Which solvable potential comes closest to a double Gaussian well?

In the continuum in three dimensions, H = −∇² + V(r) (ħ = 1, mass ½), with V(r) = −50e^(−r²) + 100e^(−4r²). With n radial nodes, bound the levels (n = 0, ℓ = 0), (n = 0, ℓ = 1) and (n = 0, ℓ = 2) by pointwise comparison with solvable potentials. Errors, in brackets, are relative to the binding energy.

Bounds are rounded outwards (lower ones down, upper ones up). Errors and the gap come from the printed numbers.

Let U be V plus the centrifugal term. If U − W ≥ c everywhere, min–max puts each level above c plus W's level, and U − W ≤ c puts it below. Each c is proved in interval arithmetic, for rounded parameters. Only some of the forms tried are listed. On each side the last is the best, leaving aside any that barely improves on a simpler one. Errors are measured from the middle of the node count's interval.

For n = 0, ℓ = 0, U = −50e^(−r²) + 100e^(−4r²), and a validated node count gives −10.049 < E < −10.048.
- The Morse form, W = α²b²(e^(−2α(r − s)) − 2e^(−α(r − s))), has the level −α²(b − n − ½)² if b > n + ½, on the whole line, which only lowers it. With α = 1.4, s = 0.762 and b = 3.11: W = 18.957316[e^(−2.8(r − 0.762)) − 2e^(−1.4(r − 0.762))] and U − W ≥ −0.04, tightest at r ≈ 0, 0.86 and ∞. Adding −(1.4·2.61)² ≈ −13.35 gives E ≥ −13.4 (33%).
- The pseudoharmonic form, W = s(s − 1)/r² + b²r², has the level b(4n + 2s + 1). With s = 3.7 and b = 4.41: W = 9.99/r² + 19.4481r² and U − W ≤ −45.87, tightest at r ≈ 0.58 and 1.1. Adding 4.41·8.4 ≈ 37.04 gives E ≤ −8.8 (12%).
- The Kratzer form, W = s(s − 1)/r² − b/r, has the level −b²/(2n + 2s)². With s = 7.28 and b = 112: W = 45.7184/r² − 112/r and U − W ≤ 50.17, tightest at r ≈ 0.71 and 1.2. Adding −(112/14.56)² ≈ −59.17 gives E ≤ −9.0 (10%).
- The Pöschl–Teller form, W = α²s(s − 1)/sinh²(αr) − α²b(b + 1) sech²(αr), has the level −α²(b − s − 2n)² if b > s + 2n. With α = 0.93, s = 4.58 and b = 9.26: W = 14.18124636/sinh²(0.93r) − 82.17207324 sech²(0.93r) and U − W ≤ 9.6, tightest at r ≈ 0.70 and 1.2. Adding −(0.93·4.68)² ≈ −18.943 gives E ≤ −9.34 (7.1%).
The gap is 40%. This is how far the two best curves lie from U:
r | 0.48 | 0.71 | 0.96 | 1.3 | 1.6
probability inside r | 2% | 15% | 50% | 87% | 98%
Morse, below | 14.63 | 2.00 | 0.50 | 4.58 | 6.09
Pöschl–Teller, above | 8.39 | 0.01 | 0.30 | 0.11 | 1.50

For n = 0, ℓ = 1, U = −50e^(−r²) + 100e^(−4r²) + 2/r², and a validated node count gives −7.531 < E < −7.530.
- Pöschl–Teller, with α = 0.68, s = 2 and b = 6.97: W = 0.9248/sinh²(0.68r) − 25.68673616 sech²(0.68r) and U − W ≥ −0.007, tightest at r ≈ 0.91 and ∞. Adding −(0.68·4.97)² ≈ −11.422 gives E ≥ −11.43 (52%).
- Morse, with α = 2, s = 0.83 and b = 2.01: W = 16.1604[e^(−4(r − 0.83)) − 2e^(−2(r − 0.83))] and U − W ≥ 0, tightest at r ≈ 0.21, 0.91 and ∞. Adding −(2·1.51)² ≈ −9.1204 gives E ≥ −9.13 (21%).
- Pseudoharmonic, with s = 3.98 and b = 4.37: W = 11.8604/r² + 19.0969r² and U − W ≤ −45.361, tightest at r ≈ 0.58 and 1.1. Adding 4.37·8.96 ≈ 39.155 gives E ≤ −6.20 (18%).
- Kratzer, with s = 7.49 and b = 114: W = 48.6101/r² − 114/r and U − W ≤ 51.222, tightest at r ≈ 0.72. Adding −(114/14.98)² ≈ −57.914 gives E ≤ −6.69 (11%).
- Pöschl–Teller, with α = 1, s = 5.04 and b = 8.85: W = 20.3616/sinh²(r) − 87.1725 sech²(r) and U − W ≤ 7.516, tightest at r ≈ 0.73 and 1.2. Adding −(1·3.81)² ≈ −14.516 gives E ≤ −7.00 (7.0%).

For n = 0, ℓ = 2, U = −50e^(−r²) + 100e^(−4r²) + 6/r², and a validated node count gives −3.391 < E < −3.390.
- Morse, with α = 2.4, s = 0.876 and b = 1.4: W = 11.2896[e^(−4.8(r − 0.876)) − 2e^(−2.4(r − 0.876))] and U − W ≥ −0.022, tightest at r ≈ 1.0 and ∞. Adding −(2.4·0.9)² ≈ −4.666 gives E ≥ −4.69 (38%).
- Pseudoharmonic, with s = 4.38 and b = 4.05: W = 14.8044/r² + 16.4025r² and U − W ≤ −41.168, tightest at r ≈ 0.54 and 1.1. Adding 4.05·9.76 ≈ 39.528 gives E ≤ −1.64 (52%).
- Pöschl–Teller, with α = 1.2, s = 6.26 and b = 8.46: W = 47.415744/sinh²(1.2r) − 115.245504 sech²(1.2r) and U − W ≤ 3.969, tightest at r ≈ 0.81 and 1.4. Adding −(1.2·2.2)² ≈ −6.970 gives E ≤ −3.00 (12%).

By these comparisons, the step from (n = 0, ℓ = 0) up to (n = 0, ℓ = 1) is between 0.2 and 6.4.